Boundary terms in a cluster bound for the spinless model with two repulsions on the zigzag ladder at n = 1/2

Spinless fermions move on an infinite one-dimensional lattice. The bonds are of three types:
  α (first neighbours): j–(j+1), with t = 1, V = 3
  β (second neighbours): j–(j+2), with t = 1, V = 3
  γ (farther pairs): j–(j+3), with t = 0, V = 1.5
Each site has six bonds.

  H = Σ_bonds [−t T_ij + V q_i q_j],

with T_ij = c†_i c_j + h.c. and q_i = n_i − ½. There are n = 1/2 fermions per site, and e is the ground-state energy per site.

Take 7 consecutive sites, numbered 1 to 7. Which equalities between the means of equivalent operators raise its lower bound on e most, once the weights of H's own terms are optimized?

Bounds are rounded outwards (lower ones down, upper ones up). Gaps and percentages come from the printed numbers.

Averaging a ground state over the lattice's symmetries keeps its energy and gives equivalent terms equal means. So if a cluster operator h has the same total coefficient, for each type of term, as one cell of H − μ Σ q_i, then e = ⟨h⟩, which is at least the lowest level λ of h over all sectors of particle number. Each bound has its own best μ, and a cluster's means refer to a mixture of the lowest states of h with the right density. The cluster has the bonds α 12 23 34 45 56 67, β 13 24 35 46 57, γ 14 25 36 47. Equal weights give
  h = −(1/6)(T_12 + T_23 + T_34 + T_45 + T_56 + T_67) − 0.2(T_13 + T_24 + T_35 + T_46 + T_57) + 0.5(q_1 q_2 + q_2 q_3 + q_3 q_4 + q_4 q_5 + q_5 q_6 + q_6 q_7) + 0.6(q_1 q_3 + q_2 q_4 + q_3 q_5 + q_4 q_6 + q_5 q_7) + 0.375(q_1 q_4 + q_2 q_5 + q_3 q_6 + q_4 q_7) − μ[(1/7)(q_1 + q_2 + q_3 + q_4 + q_5 + q_6 + q_7)],
and e ≥ −1.3434 at μ ≈ 0.69. The largest sector has 35 states. Some of the means that should agree are (uncertified)
  T_12 0.483, T_23 0.261, T_34 0.090;
  q_1 q_2 −0.075, q_2 q_3 −0.006, q_3 q_4 −0.001;
  T_13 0.546, T_24 0.573, T_35 0.494;
  q_1 q_4 −0.013, q_2 q_5 −0.032;
  q_1 0.002, q_2 −0.098, q_3 0.023, q_4 0.145.
The optimized weights, at μ = 0.4, round to
  h = −0.19(T_12 + T_67)/2 − 0.34(T_23 + T_56)/2 − 0.47(T_34 + T_45)/2 − 0.37(T_13 + T_57)/2 − 0.38(T_24 + T_46)/2 − 0.25 T_35 + 0.23(q_1 q_2 + q_6 q_7)/2 + 0.89(q_2 q_3 + q_5 q_6)/2 + 1.88(q_3 q_4 + q_4 q_5)/2 + 0.69(q_1 q_3 + q_5 q_7)/2 + 1.24(q_2 q_4 + q_4 q_6)/2 + 1.07 q_3 q_5 + 0.68(q_1 q_4 + q_4 q_7)/2 + 0.82(q_2 q_5 + q_3 q_6)/2 − 0.11(q_1 + q_7)/2 − 0.1(q_2 + q_6)/2 − 0.13(q_3 + q_5)/2 − 0.06 q_4.
With 0, 1, 2, … fermions the lowest levels are about 2.07, −0.27, −1.01, −1.280, −1.277, −1.277, −0.35, 1.67. The proved minimum gives e ≥ −1.2799. A separate certificate, not shown, has less rounded coefficients, and its own minimum over all particle numbers gives −1.2782.

Upper bounds come from trial states. Uncorrelated sites, filled at random, have energy 0. A Hartree–Fock state in a quadrupled cell (densities that differ by up to 0.59 on equivalent sites) gives e ≤ −1.1415. Matrix-product states of bond dimension 16, 40 and 100 give e ≤ −1.1680, −1.1693 and −1.1695. A gap is the distance from a lower bound to −1.1695, relative to the energy 1.1695 gained over the uncorrelated sites.

If operators F and G are equivalent in the lattice, a multiple of F − G may be added to h, and the best one forces ⟨F⟩ = ⟨G⟩. Below, operators are averaged over the permutations generated by (1 7)(2 6)(3 5). For the five types of operator whose means disagree most, among simple ones on up to three orbitals, imposing just the most violated relation gives
  T_14 − T_25, with mean 0.046: e ≥ −1.2770;
  q_1 T_23 − q_3 T_12, with mean 0.035: e ≥ −1.2745;
  T_26 − T_15, with mean 0.026: e ≥ −1.2777;
  q_3 T_47 − q_1 T_25, with mean 0.025: e ≥ −1.2762;
  q_2 T_14 − q_3 T_14, with mean 0.022: e ≥ −1.2769.
Each step below makes such trials and keeps the best, reoptimizing all coefficients.
step | F | G | ⟨F⟩, ⟨G⟩ before | both after | lower bound | its rise as a share of the starting gap
1 | q_1 T_23 | q_3 T_12 | −0.034, −0.069 | −0.050 | −1.2745 | 3.4%
2 | q_2 T_14 | q_3 T_14 | −0.024, −0.055 | −0.045 | −1.2721 | 2.2%
3 | T_14 | T_25 | −0.171, −0.242 | −0.204 | −1.2692 | 2.7%
4 | q_4 T_15 | q_2 T_15 | 0.030, 0.018 | 0.028 | −1.2678 | 1.3%
5 | q_2 T_45 | q_3 T_56 | 0.076, 0.066 | 0.070 | −1.2673 | 0.5%
6 | q_2 T_13 | q_3 T_24 | −0.046, −0.059 | −0.054 | −1.2670 | 0.3%
7 | q_3 T_27 | q_2 T_16 | −0.005, −0.018 | −0.011 | −1.2666 | 0.4%
8 | q_3 T_15 | q_4 T_26 | −0.119, −0.125 | −0.121 | −1.2662 | 0.4%
9 | q_2 T_67 | q_1 T_56 | −0.022, −0.028 | −0.025 | −1.2661 | 0.1%

Optimizing the weights of H's terms imposes 12 relations and gives −1.2782. Whole families add to that:
family | more relations | lower bound | share of that gap closed
+ q_k T_ij | 30 | −1.2644 | 13%
+ q_k q_i q_j | 10 | −1.2767 | 1.4%
+ T_ij | 2 | −1.2769 | 1.2%
+ the families on up to two orbitals together | 3 | −1.2763 | 1.7%
+ the families on up to three orbitals together | 43 | −1.2624 | 15%
The single families' largest mismatches at the optimized weights are q_1 T_23 −0.034 against q_3 T_12 −0.069; q_1 q_4 q_5 0.002 against q_1 q_2 q_5 −0.004; T_14 −0.175 against T_25 −0.221.
The family q_i q_j, with one relation, gains next to nothing alone and has no row. The last row took 0.5 s from a warm start, and the nine chosen relations reach 77% of its gain over their starting point.

The gap 0.0929 of the best bound splits among the terms of H by the difference of their uncertified means:
term | coefficient per site | mean in the bound | in the best trial state | part of the gap
T_ij on α bonds | −1 | 0.2383 | 0.2588 | −0.021
q_i q_j on α bonds | 3 | −0.0212 | −0.0233 | −0.006
T_ij on β bonds | −1 | 0.5428 | 0.4404 | 0.102
q_i q_j on β bonds | 3 | −0.1338 | −0.1273 | 0.020
q_i q_j on γ bonds | 1.5 | −0.0109 | −0.0124 | −0.002

Result: −1.2624 ≤ e ≤ −1.1695, a gap of 7.9%. The lower bound comes from adding the families on up to three orbitals together, by a separate certificate that is not shown. The best mean-field energy found, −1.1415, is too high by 0.0280 to 0.1209.